A lower bound worked in full for S-nitrosomethanethiol (CH₃SNO), (4e, 4o)

The model geometry is Cs, with these bond lengths in Å: C–S 1.79; N–S 1.82; N–O 1.17; C–H1, C–H3 1.09; C–H2 1.10. Angles: N–S–C 102°, O–N–S 117°, H2–C–S 107°, H1–C–S 111°. Dihedrals: H1–C–S–N −119°, O–N–S–C 0°, N–S–C–H2 0°. H is the Coulomb Hamiltonian of 4 electrons in the 4 natural orbitals of a ¹A′ CASSCF/def2-SVP solution, with 18 inner orbitals (15 a′, 3 a″) kept full.

Orbitals (Cs labels; main atomic weights):
1 (a′): σ(C–S); S 3p 51%, C 2p 38%
2 (a″): π(N–O); O 2p 59%, N 2p 38%
3 (a″): π*(N–O); N 2p 55%, O 2p 39%
4 (a′): σ*(C–S); S 3p 39%, C 2p 35%

With E_pq = Σ_σ a†_pσ a_qσ, and leaving out the constant energy of the nuclei and inner orbitals, H = Σ h_pq E_pq + ½ Σ (pq|rs)(E_pq E_rs − δ_qr E_ps). The integrals below, rounded to whole millihartrees (mEh), define this finite model, whose lower bounds say nothing about the continuum. Those not related to them by permutation symmetry are zero.
h₁₁ = −1595, h₂₂ = −1652, h₃₃ = −1269, h₄₄ = −928, h₁₄ = 18, h₂₃ = 45
(11|11) = 551, (22|22) = 594, (33|33) = 621, (44|44) = 591, (11|22) = 216, (11|33) = 227, (11|44) = 550, (22|33) = 590, (22|44) = 215, (33|44) = 226
(12|12) = 1, (13|13) = 1, (14|14) = 145, (23|23) = 196, (24|24) = 1, (34|34) = 1
(11|14) = −55, (11|23) = 21, (12|13) = 1, (12|34) = 1, (13|24) = 1, (13|34) = 1, (14|22) = 17, (14|23) = 14, (14|33) = 23, (14|44) = −85, (22|23) = −74, (23|33) = −34, (23|44) = 21, (24|34) = 1

Enclose its lowest singlet energy E by a trial state and a certificate short enough to check.

Energy bounds are rounded outwards (lower ones down, upper ones up), and floors on eigenvalues and the certificate's constant are rounded down. Gaps come from the printed energies.

The determinant Φ with occupations |2200⟩ has E₀ = 2h₁₁ + 2h₂₂ + (11|11) + (22|22) + 4(11|22) − 2(12|12) = −4487. These orthogonal functions have its spin:
E₃₂²Φ/2, with coupling to Φ (23|23) = 196, lies −2h₂₂ + 2h₃₃ − (22|22) + (33|33) − 4(11|22) + 4(11|33) + 2(12|12) − 2(13|13) = 837 above it
E₄₁²Φ/2, with coupling to Φ (14|14) = 145, lies −2h₁₁ + 2h₄₄ − (11|11) + (44|44) − 4(11|22) + 4(22|44) + 2(12|12) − 2(24|24) = 1370 above it
E₃₁²E₄₂²Φ/4, with coupling to Φ 0
On Φ and these, H − E₀ has the lower triangle [0; 196, 837; 145, 0, 1370; 0, 145, 196, 2207]. The coefficients 1, −0.22, −0.1, 0.02 give E ≤ −4487 − 62.2064/1.0588 ≤ −4545.75. Full CI, which is numerically exact, gives E ≤ −4546.047, so the correlation energy E₀ − E is 59.047 mEh.

On 4 electrons, H is a sum over pairs of K = (h + h′)/3 + v, where h and h′ act on the pair's two electrons and v is their repulsion. A singlet has on average 3 singlet and 3 triplet pairs. Each costs at least K's lowest eigenvalue for its spin (the D condition). The normalized pair 11 has 2×(−1595)/3 + 551 = −512.3, and 12 has (−1595 − 1652)/3 + 216 ± 1. Here are K's blocks, as rounded lower triangles, each with a floor on its eigenvalues that was proved by exact elimination.
Singlet 11, 14, 22, 23, 33, 44: [−512.3; −69.3, −146.0; 1.0, 0, −507.3; 1.4, 2.0, −83.4, −187.7; 1.0, 1.4, 196.0, −26.9, −225.0; 145.0, −111.7, 1.0, 1.4, 1.0, −27.7] ≥ −616.9
Singlet 12, 13, 24, 34: [−865.3; 37.0, −726.7; 23.0, 15.0, −644.0; 15.0, 30.0, 37.0, −505.3] ≥ −876.2
Triplet 12, 13, 24, 34: [−867.3; 35.0, −728.7; −23.0, −13.0, −646.0; −13.0, −28.0, 35.0, −507.3] ≥ −877.4
Triplet 14: −436.0
Triplet 23: at least −579.7
So E ≥ −3×876.2 − 3×877.4 = −5260.8, a gap of 1210% of the correlation energy.

Holes give the Q condition. The full shell has the Fock elements F₁₁ = −1595 + 551 + 2×216 − 1 + 2×227 − 1 + 2×550 − 145 = 795, F₂₂ = −1652 + 594 + 2×216 − 1 + 2×590 − 196 + 2×215 − 1 = 786, F₃₃ = −1269 + 621 + 2×227 − 1 + 2×590 − 196 + 2×226 − 1 = 1240, F₄₄ = −928 + 591 + 2×550 − 145 + 2×215 − 1 + 2×226 − 1 = 1498, F₁₄ = −43 and F₂₃ = 19, and the energy tr(h + F) = −1125. Its 4 holes have −F for h and the same repulsion, and form 3 singlet and 3 triplet pairs.
Singlet 11, 14, 22, 23, 33, 44: [21.0; −57.5, −69.3; 1.0, 0, 70.0; 1.4, 2.0, −113.6, 110.7; 1.0, 1.4, 196.0, −57.0, −205.7; 145.0, −99.9, 1.0, 1.4, 1.0, −407.7] ≥ −468.2
Singlet 12, 13, 24, 34: [−310.0; 15.7, −450.3; 31.3, 15.0, −545.3; 15.0, 38.3, 15.7, −685.7] ≥ −693.3
Triplet 12, 13, 24, 34: [−312.0; 13.7, −452.3; −31.3, −13.0, −547.3; −13.0, −36.3, 13.7, −687.7] ≥ −694.3
Triplet 14: at least −359.4
Triplet 23: at least −281.4
So E ≥ −1125 − 3×693.3 − 3×694.3 = −5287.8, a gap of 1256%.

Subtracting squares first does better. Let γ_pq = ⟨E_pq⟩ and Γ_pq,rs = Σ_στ ⟨a†_pσ a†_qτ a_sτ a_rσ⟩ = Γ_qp,sr = Γ_rs,pq in a real state, so that ⟨H⟩ = Σ h_pq γ_pq + ½ Σ (pr|qs) Γ_pq,rs. ‖B‖² is ⟨B†B⟩ summed over any spin components, and P†_pq = a†_p↑a†_q↓ + a†_q↑a†_p↓ (one term if p = q).
s₁ = ‖P†₁₁ − 0.21P†₁₄ + 0.11P†₄₄‖² = 1.1003 − 1.0441γ₁₁ − 0.0562γ₄₄ + 0.4662γ₁₄ + 0.5Γ₁₁,₁₁ + 0.0441Γ₁₄,₁₄ + 0.0441Γ₁₄,₄₁ + 0.00605Γ₄₄,₄₄ − 0.42Γ₁₁,₁₄ + 0.11Γ₁₁,₄₄ − 0.0462Γ₁₄,₄₄
s₂ = ‖P†₂₂ − 0.26P†₂₃ + 0.23P†₃₃‖² = 1.1881 − 1.0676γ₂₂ − 0.1205γ₃₃ + 0.6396γ₂₃ + 0.5Γ₂₂,₂₂ + 0.0676Γ₂₃,₂₃ + 0.0676Γ₂₃,₃₂ + 0.02645Γ₃₃,₃₃ − 0.52Γ₂₂,₂₃ + 0.23Γ₂₂,₃₃ − 0.1196Γ₂₃,₃₃
s₃ = ‖E₂₃ + 0.23E₃₂ − 0.05E₁₄ + 0.02E₄₁‖² = 0.0004γ₁₁ + 0.0529γ₂₂ + γ₃₃ + 0.0025γ₄₄ + 0.0029Γ₁₄,₄₁ + 1.0529Γ₂₃,₃₂ − 0.002Γ₁₁,₄₄ + 0.017Γ₁₂,₄₃ − 0.0908Γ₁₃,₄₂ + 0.46Γ₂₂,₃₃
s₄ = ‖E₁₄ + 0.11E₄₁ + 0.04E₂₃ + 0.03E₃₂‖² = 0.0121γ₁₁ + 0.0009γ₂₂ + 0.0016γ₃₃ + γ₄₄ + 1.0121Γ₁₄,₄₁ + 0.0025Γ₂₃,₃₂ + 0.22Γ₁₁,₄₄ + 0.0688Γ₁₂,₄₃ + 0.0866Γ₁₃,₄₂ + 0.0024Γ₂₂,₃₃
s₅ = ‖P†₂₃ + 0.24P†₂₂ + 0.06P†₃₃‖² = 2.0612 − 1.0576γ₂₂ − 1.0036γ₃₃ − 0.6γ₂₃ + 0.0288Γ₂₂,₂₂ + Γ₂₃,₂₃ + Γ₂₃,₃₂ + 0.0018Γ₃₃,₃₃ + 0.48Γ₂₂,₂₃ + 0.0144Γ₂₂,₃₃ + 0.12Γ₂₃,₃₃
s₆ = ‖P†₁₁ + 0.47P†₂₂‖² = 1.2209 − γ₁₁ − 0.2209γ₂₂ + 0.5Γ₁₁,₁₁ + 0.11045Γ₂₂,₂₂ + 0.47Γ₁₁,₂₂

In ⟨H⟩ − 297.8s₁ − 384.1s₂ − 23s₃ − 359s₄ − 49.2s₅ − 1.5s₆, these coefficients change:
constant: −1.1003×297.8 − 1.1881×384.1 − 2.0612×49.2 − 1.2209×1.5 ≥ −887.27
γ₁₁: −1595 + 1.0441×297.8 − 0.0004×23 − 0.0121×359 + 1.5 ≈ −1286.92
γ₂₂: −1652 + 1.0676×384.1 − 0.0529×23 − 0.0009×359 + 1.0576×49.2 + 0.2209×1.5 ≈ −1191.11
γ₃₃: −1269 + 0.1205×384.1 − 23 − 0.0016×359 + 1.0036×49.2 ≈ −1196.91
γ₄₄: −928 + 0.0562×297.8 − 0.0025×23 − 359 ≈ −1270.32
γ₁₄: 36 − 0.4662×297.8 ≈ −102.83
γ₂₃: 90 − 0.6396×384.1 + 0.6×49.2 ≈ −126.15
Γ₁₁,₁₁: 275.5 − 0.5×297.8 − 0.5×1.5 = 125.85
Γ₁₄,₁₄: 550 − 0.0441×297.8 ≈ 536.87
Γ₁₄,₄₁: 145 − 0.0441×297.8 − 0.0029×23 − 1.0121×359 ≈ −231.54
Γ₂₂,₂₂: 297 − 0.5×384.1 − 0.0288×49.2 − 0.11045×1.5 ≈ 103.37
Γ₂₃,₂₃: 590 − 0.0676×384.1 − 49.2 ≈ 514.83
Γ₂₃,₃₂: 196 − 0.0676×384.1 − 1.0529×23 − 0.0025×359 − 49.2 ≈ 95.72
Γ₃₃,₃₃: 310.5 − 0.02645×384.1 − 0.0018×49.2 ≈ 300.25
Γ₄₄,₄₄: 295.5 − 0.00605×297.8 ≈ 293.7
Γ₁₁,₁₄: −110 + 0.42×297.8 ≈ 15.08
Γ₁₁,₂₂: 1 − 0.47×1.5 ≈ 0.3
Γ₁₁,₄₄: 145 − 0.11×297.8 + 0.002×23 − 0.22×359 ≈ 33.31
Γ₁₂,₄₃: 28 − 0.017×23 − 0.0688×359 ≈ 2.91
Γ₁₃,₄₂: 28 + 0.0908×23 − 0.0866×359 ≈ −1
Γ₁₄,₄₄: −170 + 0.0462×297.8 ≈ −156.24
Γ₂₂,₂₃: −148 + 0.52×384.1 − 0.48×49.2 ≈ 28.12
Γ₂₂,₃₃: 196 − 0.23×384.1 − 0.46×23 − 0.0024×359 − 0.0144×49.2 ≈ 95.51
Γ₂₃,₃₃: −68 + 0.1196×384.1 − 0.12×49.2 ≈ −27.97
Sharing each, unrounded, among its equal moments gives new integrals, and a new K.
Singlet 11, 14, 22, 23, 33, 44: [−606.25; −13.58, −547.09; 0.30, 0, −587.34; 1.41, 2.00, −9.85, −185.45; 1.00, 1.41, 95.51, −49.51, −197.44; 33.31, −134.72, 1.00, 1.41, 1.00, −259.48] ≥ −609.50
Singlet 12, 13, 24, 34: [−609.01; 0.97, −599.94; −0.14, 0.50, −604.48; 2.45, 6.86, 0.97, −595.41] ≥ −609.47
Triplet 12, 13, 24, 34: [−611.01; −1.03, −601.94; 0.14, 1.50, −606.48; −0.45, −4.86, −1.03, −597.41] ≥ −611.23
Triplet 14: at least −84.01
Triplet 23: at least −376.90
So E ≥ −887.27 − 3×609.50 − 3×611.23 = −4549.46, a gap of 5.8%, and with the short trial state −4549.46 ≤ E ≤ −4545.75.

What each square buys, with the weights optimized afresh each time:
square | E ≥ with those up to it | E ≥ with all but it
s₁ | −4786 | −4695.1
s₂ | −4570.3 | −4764
s₃ | −4564.7 | −4550.5
s₄ | −4555.6 | −4563.6
s₅ | −4550.7 | −4554.3
s₆ | −4549.4 | −4550.7

A semidefinite program over all squares of aa, a†a† and a†a (DQG) certifies −4546.109 (a gap of 0.11%, in 0.02 s). Adding T1 and T2′, the sums of two squares of cubic operators whose three-electron terms cancel, gives −4546.049 (within 0.002 mEh).